Sturmian bounds for H₈⁷⁺ as a piece of the diamond lattice

Nuclei 1–8, each of charge 1, are fixed at (0,0,2), (1,1,1), (1,3,3), (2,2,2), (3,3,1), (4,2,0), (4,4,2) and (5,5,1), in units of 0.6/√3. An electron in ℝ³, at distances r₁, …, r₈ from them, has H = −½Δ − 1/r₁ − … − 1/r₈ in atomic units. We enclose its ground energy E.

Bounds are rounded outwards (lower ones down, upper ones up), and the ratios Mv/v up for E's lower bound and down for its upper one. Gaps and percentages of −E come from the printed bounds.

The point group Ci makes the sites within {1,8}, {2,7}, {3,6} and {4,5} equivalent. The table gives the distances Rᵢⱼ, the potential of the other charges Zⱼ, and ⟨H⟩ (rounded up) in each nucleus's own 1s orbital. Distances, overlaps and matrices are shown rounded, but used unrounded.
site | to 1 | to 2 | to 3 | to 4 | to 5 | to 6 | to 7 | to 8 | Σ Zⱼ/Rᵢⱼ | 1s energy
1 | 0 | 0.6 | 1.15 | 0.980 | 1.51 | 1.70 | 1.96 | 2.47 | 5.72 | −4.77
2 | 0.6 | 0 | 0.980 | 0.6 | 0.980 | 1.15 | 1.51 | 1.96 | 7.42 | −5.44
3 | 1.15 | 0.980 | 0 | 0.6 | 0.980 | 1.51 | 1.15 | 1.70 | 6.70 | −5.31
4 | 0.980 | 0.6 | 0.6 | 0 | 0.6 | 0.980 | 0.980 | 1.51 | 8.72 | −5.87
Site 4 gives E ≤ −5.87, and merging all 8 units of charge gives E ≥ −32.

In the inner product of −½Δ + k²/2, k/rᵢ = Σₙ Pᵢₙ/n, where Pᵢₙ projects on the n² Sturmians of shell n about site i (hydrogen orbitals, all with exponent k). So H ≥ −k²/2 exactly when K = Σ ZᵢPᵢₙ/n is at most k (Birman–Schwinger). Past shell N, replacing 1/n by 1/(N+1) raises K and gives a lower bound on E, while replacing it by 0 gives an upper bound. As Σₙ Pᵢₙ = 1, either leaves a finite matrix.

For N = 1, K ≤ 4 + ½Σ ZᵢPᵢ₁, and that sum's nonzero eigenvalues are those of Mᵢⱼ = S(Rᵢⱼ)Zⱼ, with the overlap S(R) = (1+kR)e^(−kR). For a positive v, the top one lies between the least and greatest (Mv)ᵢ/vᵢ (Collatz–Wielandt). At k = 4.9, S(0.6) = 0.208, S(0.980) = 0.048, S(1.15) = 0.024, S(1.51) = 0.0051, S(1.70) = 0.0023, S(1.96) = 0.00072 and the rest are under 0.0005. Here are M, with its columns summed over equivalent sites, and a v:
M | 1,8 | 2,7 | 3,6 | 4,5 | v | Mv/v
1 | 1.000 | 0.209 | 0.026 | 0.053 | 1 | 1.288
2 | 0.209 | 1.005 | 0.071 | 0.256 | 1 | 1.542
3 | 0.026 | 0.071 | 1.005 | 0.256 | 1 | 1.359
4 | 0.053 | 0.256 | 0.256 | 1.208 | 1 | 1.774
So K ≤ 4 + 1.774/2 ≤ 4.9, and E ≥ −12.005.
For the upper bound, K ≥ Σ ZᵢPᵢ₁. At k = 2.75, S(0.6) = 0.509, S(0.980) = 0.250, S(1.15) = 0.177, S(1.51) = 0.081, S(1.70) = 0.053, S(1.96) = 0.029 and S(2.47) = 0.0087. Here are M, with its columns summed over equivalent sites, and a v:
M | 1,8 | 2,7 | 3,6 | 4,5 | v | Mv/v
1 | 1.009 | 0.538 | 0.230 | 0.331 | 6 | 2.966
2 | 0.538 | 1.081 | 0.426 | 0.759 | 10 | 2.773
3 | 0.230 | 0.426 | 1.081 | 0.759 | 9 | 2.803
4 | 0.331 | 0.759 | 0.759 | 1.509 | 13 | 2.770
So K reaches 2.770 ≥ 2.75, and E ≤ −3.78125.

More shells, with k tuned, give these bounds in interval arithmetic. Only functions invariant under Ci are needed, as the ground state is positive.
N | functions | tail 8/(N+1) | lower | upper | gap/(−E) | time
1 | 4 | 4 | −11.5 | −3.8 | 94% | 30 ms
2 | 20 | 8/3 | −8.74 | −6.05 | 33% | 30 ms
3 | 56 | 2 | −8.29 | −7.40 | 11% | 30 ms
4 | 120 | 8/5 | −8.20 | −7.93 | 3.3% | 40 ms
6 | 364 | 8/7 | −8.167 | −8.124 | 0.53% | 0.1 s
8 | 816 | 8/9 | −8.161 | −8.146 | 0.18% | 0.6 s
10 | 1540 | 8/11 | −8.1581 | −8.1509 | 0.088% | 2.4 s
From N = 6 to 10 the gap falls like N^−3.5. The upper bound passes site 4's −5.87 by N = 2. An uncertified Ritz calculation in 380 Gaussians gives −8.1553.

A cut only misprices the weight beyond it. Here, uncertified, are the N = 10 trial state's weights ⟨Pᵢₙ⟩ in percent, the Gaussians' ⟨1/rᵢ⟩ = −∂E/∂Zᵢ, and the same derivative of the N = 2 lower bound.
site | n=1 | 2 | 3 | 4 | 5 | n>5 | ⟨1/rᵢ⟩ | at N=2
1 | 3.7 | 16.2 | 31.6 | 28.3 | 12.7 | 7.5 | 0.858 | 1.16
2 | 18.2 | 36.5 | 31.1 | 10.4 | 2.1 | 1.7 | 1.30 | 1.53
3 | 14.8 | 37.9 | 34.4 | 9.6 | 1.9 | 1.4 | 1.25 | 1.44
4 | 46.5 | 40.0 | 11.0 | 1.7 | 0.4 | 0.4 | 1.84 | 2.06
So ⟨−½Δ⟩ ≈ −8.155 + 2×0.858 + 2×1.30 + 2×1.25 + 2×1.84 ≈ 2.3. Cutting only some sites from 8 shells to 2 drops the lower bound from −8.161 to −8.468 for {1,8} (3.8% of −E), −8.246 for {2,7} (1.0%), −8.238 for {3,6} (0.94%) and −8.179 for {4,5} (0.22%).

Taking one nucleus away, with the others fixed, releases its repulsion less the rise in E:
removed | N | new E | repulsion lost | net energy released
1 | 7 | [−7.363, −7.347] | [5.7237, 5.7238] | [4.912, 4.936]
2 | 7 | [−7.011, −6.989] | [7.4175, 7.4176] | [6.248, 6.278]
3 | 7 | [−7.022, −7.000] | [6.7002, 6.7003] | [5.542, 5.572]
4 | 7 | [−6.548, −6.525] | [8.7241, 8.7242] | [7.091, 7.122]
Losing nucleus 4 provably releases most among these.